Band gap of a local-pseudopotential model of the GaAs/AlAs (001) monolayer superlattice

The lattice is tetragonal (P4̄m2), with a = 4.01 Å and c/a = 1.4. In conventional axes, a primitive cell has Ga at (0, 0, 0), and Al at (1/2, 1/2, 1/2), and As at (0, 1/2, 1/4) and (1/2, 0, 3/4). Reciprocal vectors G = (h, j, l) have integer entries, and a position τ has phase G·τ = 2π(hτ₁ + jτ₂ + lτ₃).

In eV, an electron has H = 9.35 |k + G|² + V, where |G|² = h² + j² + (la/c)², with no spin–orbit coupling and no cutoff on G. V(G) is the mean of w exp(−iG·τ) over the four atoms' positions τ. The model's form factors w vanish except at these G and their images under symmetry:

G | G² | w of Ga | w of Al | w of As
(0, 0, 1) | 0.510 | −4.56 | −4.54 | −7.13
(1, 0, 0) | 1 | −3.19 | −3.13 | −5.42
(1, 0, 1) | 1.510 | −2.18 | −2.04 | −4.02
(1, 1, 0) | 2 | −1.58 | −1.28 | −2.93
(0, 0, 2) | 2.041 | −1.52 | −1.22 | −2.85
(1, 1, 1) | 2.510 | −0.91 | −0.61 | −1.98
(1, 0, 2) | 3.041 | −0.33 | −0.07 | −1.12
(2, 0, 0) | 4 | 0.41 | 0.48 | 0.01
(1, 1, 2) | 4.041 | 0.43 | 0.5 | 0.04
(2, 0, 1) | 4.510 | 0.67 | 0.63 | 0.42
(0, 0, 3) | 4.592 | 0.71 | 0.65 | 0.48
(2, 1, 0) | 5 | 0.88 | 0.76 | 0.73
(2, 1, 1) | 5.510 | 0.95 | 0.82 | 0.88
(1, 0, 3) | 5.592 | 0.95 | 0.82 | 0.89
(2, 0, 2) | 6.041 | 0.89 | 0.79 | 0.88
(1, 1, 3) | 6.592 | 0.78 | 0.69 | 0.8

The lowest eight bands Eₙ(k) are filled. Bound the gap Δ = min E₉(k) − max E₈(k) over the whole zone.

Bounds on V, |k| and the bands are rounded outwards (lower ones down, upper ones up), and scaled squared distances up. Unless stated otherwise, percentages and bounds on Δ come from the printed numbers.

Each species' structure factor gives the Fourier coefficients:

G | count | Σ exp(−iG·τ), Ga | Σ exp(−iG·τ), Al | Σ exp(−iG·τ), As | V(G)
(0, 0, 1) | 2 | 1 | −1 | 0 | −0.005
(1, 0, 0) | 4 | 1 | −1 | 0 | −0.015
(1, 0, 1) | 8 | 1 | 1 | −2i | −1.055 + 2.01i
(1, 1, 0) | 4 | 1 | 1 | −2 | 0.75
(0, 0, 2) | 2 | 1 | 1 | −2 | 0.74
(1, 1, 1) | 8 | 1 | −1 | 0 | −0.075
(1, 0, 2) | 8 | 1 | −1 | 0 | −0.065
(2, 0, 0) | 4 | 1 | 1 | 2 | 0.228
(1, 1, 2) | 8 | 1 | 1 | 2 | 0.253
(2, 0, 1) | 8 | 1 | −1 | 0 | 0.01
(0, 0, 3) | 2 | 1 | −1 | 0 | 0.015
(2, 1, 0) | 8 | 1 | −1 | 0 | 0.03
(2, 1, 1) | 16 | 1 | 1 | 2i | 0.443 + 0.44i
(1, 0, 3) | 8 | 1 | 1 | 2i | 0.443 + 0.445i
(2, 0, 2) | 8 | 1 | 1 | −2 | −0.02
(1, 1, 3) | 8 | 1 | −1 | 0 | 0.023

With their counts, the sizes add up to about 42.5, and subdividing the cell proves V ≥ −17.2. Symmetry and time reversal leave 1/16 of the zone, a polyhedron with corners Γ = (0, 0, 0), Z = (0, 0, 1/2), X = (1/2, 0, 0), R = (1/2, 0, 1/2), M = (1/2, 1/2, 0) and A = (1/2, 1/2, 1/2). There |k| ≤ 0.793, so beyond a cutoff H ≥ d(G) = 9.35(|G| − 0.793)² − 17.2. Once every d exceeds 15, the Ritz matrix minus Σ V|G⟩⟨G|V/(d − 15) over omitted waves (Schur) is a lower matrix, whose levels below 15 eV are lower bounds. Where a coarse search puts the edges, the two matrices give:

waves | next G² | least d | E₈ at Γ | E₉ at Γ
59 | 5 | 2 | ≤ 9.00, no lower bound | ≤ 10.75, no lower bound
123 | 8 | 22 | [8.46, 8.71] | [10.36, 10.55]
253 | 12.59 | 54 | [8.633, 8.650] | [10.5016, 10.5074]
479 | 18.37 | 97 | [8.64297, 8.64322] | [10.50484, 10.50520]

With 479 waves, the main points of the zone have these levels.

k | levels for V = 0 | lower bands, roughly | E₈ | E₉
Γ | 0, 4.77 (×2), 9.35 (×4), 14.12 (×8) | −3.3, −1.1, 2.8, 6.3, 6.3, 8.6, 8.6 | [8.64, 8.65] | [10.50, 10.51]
Z | 1.19 (×2), 10.54 (×8) | −2.5, −2.5, 5.1, 5.4, 7.2, 7.2, 7.2 | [7.23, 7.24] | [11.11, 11.12]
X | 2.34 (×2), 7.11 (×4), 11.69 (×4) | −1.9, −1.9, 3.7, 3.9, 5.7, 5.8, 7.6 | [7.64, 7.65] | [12.09, 12.10]
R | 3.53 (×4), 12.88 (×8) | −1.8, −1.8, 2.7, 2.9, 7.7, 7.7, 7.8 | [7.77, 7.78] | [10.67, 10.68]
M | 4.68 (×4), 9.45 (×8) | −1.2, −1.2, 2.6, 2.8, 6.4, 6.4, 6.4 | [6.44, 6.45] | [10.55, 10.56]
A | 5.87 (×8), 15.41 (×8) | −1.1, −1.1, 2.9, 3.1, 5.5, 5.5, 5.8 | [5.78, 5.79] | [13.57, 13.58]

In between, H(k) − 9.35|k|² is affine in k. So on a tetrahedron, the top Ritz value in the centre's eight valence states is convex, and its corner values bound E₈ from above. For E₉, add to the lower matrix a large multiple of the projector on the centre's eight lowest states. That has rank eight, so the least eigenvalue μ is still at most E₉. For any point c, μ − 9.35|k − c|² is concave in k, so its least value at the corners bounds the whole cell. With rounded entries, twelve tetrahedra give E₉ ≥ 9.32:

corners (worst 6 cells) | μ there | c | 9.35 × squared distance to c | least difference
Γ, X, (1/4, 0, 1/4), (1/4, 1/4, 1/4) | 9.32, 11.78, 10.93, 11.40 | Γ | 0, 2.34, 0.89, 1.47 | 9.32
(1/4, 1/4, 0), X, M, (1/4, 1/4, 1/4) | 11.01, 10.71, 9.49, 11.40 | (0.5, 0.38, 0) | 0.75, 1.36, 0.14, 1.05 | 9.35
(1/4, 1/4, 1/4), X, M, (1/2, 1/4, 1/4) | 11.39, 10.72, 9.50, 11.01 | (0.5, 0.38, 0) | 1.05, 1.36, 0.14, 0.46 | 9.36
(1/4, 1/4, 1/4), Z, R, (1/4, 1/4, 1/2) | 11.99, 10.06, 9.91, 11.82 | (0.27, 0, 0.5) | 0.89, 0.69, 0.50, 0.59 | 9.37
(1/4, 0, 1/4), Z, R, (1/4, 1/4, 1/4) | 10.93, 10.08, 9.91, 11.84 | (0.27, 0, 0.5) | 0.31, 0.69, 0.50, 0.89 | 9.39
(1/4, 1/4, 1/4), (1/2, 1/4, 1/4), M, A | 11.23, 11.01, 9.52, 12.57 | M | 1.47, 0.89, 0, 1.20 | 9.52

Conversely, E₈ ≥ 8.64297 at Γ and E₉ ≤ 10.488 at (0, 0, 3/32), found by the bisection below, so Δ ≤ 1.84503. The slack is the distance to that, as a share of its size. Now bisect the worst cell repeatedly, each half keeping its parent's bound if that is better. Here the corner values and distances aren't rounded.

tetrahedra | max E₈ ≤ | min E₉ ≥ | Δ ≥ | slack | time
3 + 3 | 12.01 | 7.04 | −4.97 | 369% | 2.2 s
12 + 12 | 10.09 | 9.32 | −0.77 | 142% | 11 s
50 + 50 | 9.09 | 10.04 | 0.95 | 49% | 50 s
200 + 200 | 8.698 | 10.482 | 1.784 | 3.3% | 190 s

So 1.784 ≤ Δ ≤ 1.84503 eV in this model. Before rounding, the cutoff's uncertainty in the two levels behind the upper bound makes up under 1% of this interval. Discarding the cells whose bounds rule them out puts the minimum within 0.3 of (0, 0, 3/32), up to symmetry. The direct gap at Γ is at least 10.504 − 8.64322 = 1.86078.

Measured from E₈ at Γ, band 9 at three of these points depends on the six shells with the largest sums of |V(G)|² as follows.

w set to 0 at | Γ | R | M
no shell | [1.85, 1.87] | [2.02, 2.04] | [1.90, 1.92]
G² = 1.510 | [0.86, 0.87] | [0.25, 0.26] | [−3.02, −3.01]
G² = 2 | [0.49, 0.50] | [1.24, 1.25] | [1.05, 1.06]
G² = 2.041 | [1.66, 1.67] | [1.58, 1.59] | [1.26, 1.27]
G² = 4.041 | [1.48, 1.49] | [1.53, 1.54] | [1.53, 1.54]
G² = 5.510 | [0.00, 0.01] | [0.27, 0.28] | [0.70, 0.71]
G² = 5.592 | [0.49, 0.50] | [0.63, 0.64] | [0.58, 0.59]